The spin of five strongly repelling electrons on two tetrahedra that share a corner

The seven sites have one orbital each, and the 12 bonds are 1–2–3–4, 5–6–7, 1–3, 1–4, 1–5, 1–6, 1–7, 2–4 and 5–7. The Hamiltonian is H = −t Σ hᵢⱼ + U Σ nᵢ↑nᵢ↓, where hᵢⱼ = Σσ (c†ᵢσ cⱼσ + h.c.) hops along a bond. Here t = 1, so energies are in units of t.

This finite Hubbard model holds five electrons, and E(S) is its lowest energy with total spin S. Which spin does the ground state have at large U, and from which U on can that be proved?

Each U that suffices for the proof is rounded up, as are bounds marked ≤. Ratios come from the printed numbers.

The one-electron levels are −3.64575, −2, 1 (four times) and 1.64575. The fully polarized state fills the lowest five, for an energy of −2.6458 at any U. Let T be the hopping, P project on states with no doubly occupied site, and Q = 1 − P. At U = ∞ only PTP is left.

S | multiplets in P | in Q | lowest of T | lowest of PTP
1/2 | 105 | 385 | −10.2915 | −4.7321
3/2 | 84 | 140 | −7.2915 | −4.3723
5/2 | 21 | 0 | −2.6458 | −2.6458

The doublet wins at U = ∞, and since that state feels no repulsion, its energy E* ≈ −4.7321 is an upper bound at every U. For another spin, let γ be the height of PTP above E*, and κ the depth of T below E*, so that Q(H − E*)Q ≥ U − κ. With B = QTP, the Schur complement shows that this spin lies above E* once U > κ + ‖B(PTP − E*)⁻¹B†‖, and more crudely once U > κ + ‖B‖²/γ. For S = 3/2 the crude value is about 2.5594 + 16.22/0.3598. Keeping all of QHQ gives the exact U at which the spin passes E*. Each value is rounded up and verified (0.05 s in all), and covers every larger U. S = 5/2 has no states in Q, and stays above E*.

S | κ | γ | ‖B‖² | U that suffices: crude | with the resolvent | with all of QHQ
3/2 | 2.5594 | 0.3598 | 16.22 | 47.7 | 40.8 | 34.4

So the ground state is a doublet for every U ≥ 34.4. The crude test asks for 1.39 times that, and the resolvent for 1.19 times. The doublet's own energy is lower at finite U, and an upper bound found at one U holds for all smaller U. Using it in place of E* extends the proof a step at a time.

from U | E(1/2) ≤ | first other spin to reach it | proved down to U
34.4 | −5.3464 | 3/2 | 10.1
10.1 | −6.5017 | 3/2 | 1.98
1.98 | −8.8749 | none | 0

Together these prove S = 1/2 for all U ≥ 0. Uncertified values of E(S) − E*, for the spins that depend on U, are:

U | S = 1/2 | S = 3/2
1 | −4.777 | −2.105
2 | −4.131 | −1.762
5 | −2.825 | −1.126
10 | −1.783 | −0.620
20 | −1.006 | −0.216
50 | −0.432 | 0.105
100 | −0.221 | 0.228

Other electron numbers N < 7 go the same way. Near ties at U = ∞ are left undecided.

N | E* | other S | κ | γ | ‖B‖² | U with the resolvent | with all of QHQ
2 | −6.0000 (S = 0) | 1 | −0.3543 | 0.3543 | 0.00 | 0 | 0
3 | −6.7831 (S = 1/2) | 3/2 | −2.1374 | 2.1374 | 0.00 | 0 | 0
4 | −6.8284 (S = 0) | 1 | 1.4631 | 1.3651 | 16.78 | 12.5 | 6.48
4 | the same | 2 | −3.1827 | 3.1827 | 0.00 | 0 | 0
6 | −2.646 (S = 0 or 1, within 0.01) | – | – | – | – | – | –